Be₂⁷⁺ at a bond length of 15, lowest δg state: a moment bootstrap for the energy, and which identities to add

An electron moves around two fixed nuclei on the z axis: A, of charge 4, at z = −7.5, and B, of charge 4, at z = 7.5. Its distances are a from A and b from B. E is the lowest level with angular momentum 2 about the z axis. In atomic units, without the constant Coulomb energy between A and B,
  H = −∇²/2 + V, with V = −4/a − 4/b.
A large variational calculation gives E ≈ −1.153731 (computed), and the continuum for this symmetry starts at 0. The task is to prove a lower bound without a basis set.

The configurations are |a − b| ≤ 15 ≤ a + b. Let c = (a² + b² − 225)/(2ab), the cosine of the angle between the directions to A and B. The lowest state is unique and has no nodes beyond those that its symmetry forces, so it is χ times a function of a and b that is symmetric in a and b, where χ = (x + iy)². As ∇²χ = 0, ∇²(χf) = χΔf, where Δf = ∇²f + 2∇χ·∇f/χ. Then
  |∇a|² = 1, |∇b|² = 1, ∇a·∇b = c, Δa = 6/a, Δb = 6/b.

Let ψ be the lowest state, ⟨X⟩ the mean of X with weight |ψ|², and g = ∇ ln(ψ/χ). For any function f, ⟨f(H − E)⟩ = 0, which after integrating by parts reads
  ⟨f|g|²/2 + f(V − E) − Δf/4⟩ = 0.
For any vector field Y, integrating by parts gives
  ⟨Y·g + div Y/2⟩ = 0,
where div includes the weight |χ|², so that div(h∇v) = ∇h·∇v + hΔv. Here Y and ∇f must stay bounded near the charges, have no jumps, and grow at most like a power, so that no boundary term is left. The bootstrap keeps a few of these identities, forgets that they come from a wave function, and allows any probability distribution of the configuration and of g that satisfies them. The bound is the lowest energy of any allowed distribution. An identity that this distribution already satisfies can't improve it alone. One that it violates may not either, if other distributions tie with it. To prove a bound, add the identities with multipliers, so that f and Y become sums. Completing the square in g gives
  ⟨f(V − E) − Δf/4 + div Y/2 − |Y|²/(2f)⟩ ≤ 0, provided that f ≥ 0.
So if the function in these brackets is nowhere negative with E₀ in place of E, then (E − E₀)⟨f⟩ ≥ 0, and E ≥ E₀. “Proved” means that this was verified rigorously for all configurations by Bernstein subdivision. Proved bounds are rounded down, and the gaps and their percentages come from the bounds and E as printed. Limits are for ε → 0⁺, and a vanishing probability can still add to a mean that is large there. The distributions are rounded, so they meet even the kept identities only to within about 3% of their terms.

Each round scans a list of 16 simple identities for single additions, taking each f with its matching Y. It also looks for groups, by adding all the identities up to some degree and, if they gain, dropping the least useful in turn. It sets aside additions that gain too little, are numerically doubtful, or would bring more than 6 new identities or 17 in all. Of the rest it keeps the one with the largest estimate of ln(old gap/new gap)/(n + 1), even if another has a better bound. Here n is the number of identities added, and the gap is to the computed E. Any other additions shown are picked afterwards, and only if their bounds are worse and don't nearly tie. The tests on the distributions also come afterwards, and play no part in the choice.

Start with (1) and (2):
  (1) f = 1: ⟨|g|²⟩/2 − 4⟨1/a⟩ − 4⟨1/b⟩ − E = 0.
  (2) Y = ∇a + ∇b: ⟨∇a·g⟩ + ⟨∇b·g⟩ + 3⟨1/a⟩ + 3⟨1/b⟩ = 0.
With f = 1 and Y = 1.34∇a + 1.34∇b, E ≥ −3.6 is proved, which leaves a gap of 2.4 to the computed E.
The allowed distribution with the lowest energy is about this one (computed), which no wave function has:
  probability 1 at a = 17, b = 2 (on the axis, on the side of B), with g = −1.34∇a − 1.34∇b
  probability 1.2ε at a = 15 + ε, b = ε (at B), with g = −1.34∇a − 1.34∇b

Round 1. Some of the candidate identities, tested on this distribution with E = −3.6:
  (3) f = a³ + b³: ⟨(a³ + b³)|g|²⟩/2 − 6⟨a⟩ − 6⟨b⟩ − 4⟨a³/b⟩ − 4⟨a²⟩ − 4⟨b³/a⟩ − 4⟨b²⟩ − E⟨a³ + b³⟩ = 0.
    Here the left side is 17700 − 100 − 10 − 26000 − 1200 − 2 − 20 + 17700 ≈ 8100.
  (4) Y = a³∇b + b³∇a: ⟨b³∇a·g⟩ + ⟨a³∇b·g⟩ + 3⟨a³/b⟩ + 3⟨b³/a⟩ + 3⟨a²c⟩/2 + 3⟨b²c⟩/2 = 0.
    Here the left side is −20 − 13200 + 19500 + 1 + 400 + 6 ≈ 6700.
  (5) Y = a³∇a + b³∇b: ⟨a³∇a·g⟩ + ⟨b³∇b·g⟩ + 9⟨a²⟩/2 + 9⟨b²⟩/2 = 0.
    Here the left side is −13200 − 20 + 1300 + 20 ≈ −11900.
  (6) f = a + b: ⟨(a + b)|g|²⟩/2 − 3⟨1/a⟩/2 − 3⟨1/b⟩/2 − 8 − 4⟨a/b⟩ − 4⟨b/a⟩ − E⟨a + b⟩ = 0.
    Here the left side is 68 − 0.09 − 3 − 8 − 106 − 0.5 + 68 ≈ 18.
  (7) Y = a∇b + b∇a: ⟨b∇a·g⟩ + ⟨a∇b·g⟩ + 3⟨a/b⟩ + 3⟨b/a⟩ + ⟨c⟩ = 0.
    Here the left side is −5.4 − 45.6 + 79.5 + 0.4 + 1.0 ≈ 29.9.
  (8) Y = a∇a + b∇b: ⟨a∇a·g⟩ + ⟨b∇b·g⟩ + 7 = 0.
    Here the left side is −45.6 − 5.4 + 7.0 ≈ −44.0.
  (9) f = ab: ⟨ab|g|²⟩/2 − 3⟨a/b⟩/2 − 3⟨b/a⟩/2 − 4⟨a⟩ − 4⟨b⟩ − ⟨c⟩/2 − E⟨ab⟩ = 0.
    Here the left side is 122 − 40 − 0.2 − 68 − 8 − 0.5 + 122 ≈ 127.
  (10) Y = ab∇a + ab∇b: ⟨ab∇a·g⟩ + ⟨ab∇b·g⟩ + ⟨a(7 + c)⟩/2 + ⟨b(7 + c)⟩/2 = 0.
    Here the left side is −91.1 − 91.1 + 68.0 + 8.0 ≈ −106.2.
  (11) f = a²b + ab²: ⟨(a²b + ab²)|g|²⟩/2 − 3⟨a²/b⟩/2 − 7⟨a⟩/2 − 3⟨b²/a⟩/2 − 7⟨b⟩/2 − 4⟨a²⟩ − 8⟨ab⟩ − ⟨ac⟩ − 4⟨b²⟩ − ⟨bc⟩ − E⟨a²b + ab²⟩ = 0.
    Here the left side is 2320 − 620 − 60 − 0.4 − 7 − 1160 − 270 − 20 − 20 − 2 + 2330 ≈ 2490.
  (12) Y = a²b∇b + ab²∇a: ⟨ab²∇a·g⟩ + ⟨a²b∇b·g⟩ + 7⟨a²⟩/2 + 7⟨b²⟩/2 + 2⟨abc⟩ = 0.
    Here the left side is −180 − 1550 + 1010 + 10 + 70 ≈ −640.
  (13) Y = a²b∇a + ab²∇b: ⟨a²b∇a·g⟩ + ⟨ab²∇b·g⟩ + 8⟨ab⟩ + ⟨a²c⟩/2 + ⟨b²c⟩/2 = 0.
    Here the left side is −1550 − 180 + 270 + 140 + 2 ≈ −1320.
Adding identities to those kept so far would give (computed):
  (3), (4) and (5): E ≥ −1.161
  (6), (7) and (8): E ≥ −1.195
  (9) and (10): no gain (meaning under about 1% of what is left to gain)
  (11), (12) and (13): E ≥ −1.449
Keep (3), (4) and (5). Leaving one of them out would give, for example (computed):
  (3) and (5) alone: E ≥ −1.788
With f = 1 + 0.00351a³ + 0.00351b³ and Y = (0.6 + 0.0003a³ + 0.0049b³)∇a + (0.6 + 0.0049a³ + 0.0003b³)∇b, E ≥ −1.1617 is proved, which leaves a gap of 0.0080.
The allowed distribution with the lowest energy is about this one (computed), which no wave function has:
  probability 0.9 at a = 14.7, b = 2.32 (on the side of B), with g = −0.13∇a − 1.33∇b
  probability 0.1 at a = 17.65, b = 2.65 (on the axis, on the side of B), with g = −0.11∇a − 1.35∇b
  probability 0.023ε at a = 15 + ε, b = ε (at B), with g = −0.13∇a − 1.33∇b

Round 2. Some of the candidate identities, tested on this distribution with E = −1.1617:
  (6) as above.
    Here the left side is 15.7 − 0.1 − 0.7 − 8.0 − 26.9 − 0.6 + 20.2 ≈ −0.4.
  (7) as above.
    Here the left side is −0.5 − 20.1 + 20.1 + 0.5 + 0.05 ≈ 0.05.
  (8) as above.
    Here the left side is −3.39 − 3.15 + 7.00 ≈ 0.46.
  (14) f = a² + b²: ⟨(a² + b²)|g|²⟩/2 − 7 − 4⟨a²/b⟩ − 4⟨a⟩ − 4⟨b²/a⟩ − 4⟨b⟩ − E⟨a² + b²⟩ = 0.
    Here the left side is 210 − 7 − 403 − 60 − 1 − 9 + 269 ≈ −1.
  (15) Y = a²∇b + b²∇a: ⟨b²∇a·g⟩ + ⟨a²∇b·g⟩ + 3⟨a²/b⟩ + 3⟨b²/a⟩ + ⟨ac⟩ + ⟨bc⟩ = 0.
    Here the left side is −1 − 303 + 302 + 1 + 1 + 0.2 ≈ 0.2.
  (16) Y = a²∇a + b²∇b: ⟨a²∇a·g⟩ + ⟨b²∇b·g⟩ + 4⟨a⟩ + 4⟨b⟩ = 0.
    Here the left side is −57.4 − 7.4 + 60.0 + 9.4 ≈ 4.6.
Adding identities to those kept so far would give (computed):
  (7): E ≥ −1.1611
  (14), (15) and (16): E ≥ −1.1607
  (6), (7), (8), (14) and (16): E ≥ −1.1580
  (8): E ≥ −1.1613
Keep (6), (7), (8), (14) and (16). Leaving one of them out would give, for example (computed):
  (6), (7), (8) and (14) alone: E ≥ −1.1599
  (6), (7), (8) and (16) alone: E ≥ −1.1593
With f = 1 − 0.09a − 0.09b + 0.0056a² + 0.0056b² + 0.0000155a³ + 0.0000155b³ and Y = (0.6033 − 0.117a + 0.002b + 0.008a² − 0.000172a³ + 0.00018b³)∇a + (0.6033 + 0.002a − 0.117b + 0.008b² + 0.00018a³ − 0.000172b³)∇b, E ≥ −1.1582 is proved, which leaves a gap of 0.0045.
The allowed distribution with the lowest energy is about this one (computed), which no wave function has:
  probability 0.647 at a = 14.35, b = 2.35 (on the side of B), with g = −0.097∇a − 1.28∇b
  probability 0.26 at a = 16.4, b = 4 (on the side of B), with g = −0.12∇a − 1.3∇b
  probability 0.093 at a = 16, b = 1 (on the axis, on the side of B), with g = −0.079∇a − 1.3∇b

Round 3. Some of the candidate identities, tested on this distribution with E = −1.1582:
  (12) as above.
    Here the left side is −43 − 806 + 794 + 27 + 10 ≈ −18.
  (13) as above.
    Here the left side is −182 − 159 + 323 + 14 + 0.6 ≈ −3.
  (9) as above.
    Here the left side is 34.6 − 9.8 − 0.3 − 60.1 − 10.6 − 0.04 + 46.7 ≈ 0.5.
  (10) as above.
    Here the left side is −10.7 − 52.7 + 53.4 + 9.4 ≈ −0.6.
Adding identities to those kept so far would give (computed):
  (12) and (13): E ≥ −1.1572
  (12): E ≥ −1.1576
  (13): no gain
  (9) and (10): E ≥ −1.1574
  (10): E ≥ −1.1579
Keep (12) and (13). With f = 1 − 0.0915a − 0.0915b + 0.005a² + 0.005b² + 0.0000078a³ + 0.0000078b³ and Y = (0.6008 − 0.111a − 0.008b + 0.0073a² − 0.000154a³ + 0.00003a²b − 0.00004ab² + 0.0001522b³)∇a + (0.6008 − 0.008a − 0.111b + 0.0073b² + 0.0001522a³ − 0.00004a²b + 0.00003ab² − 0.000154b³)∇b, E ≥ −1.1574 is proved, which leaves a gap of 0.0037.
One more round was tried, but did not end in a better proved bound.

With 12 identities, the gap is 0.15% of the first one, and 0.32% of the binding energy.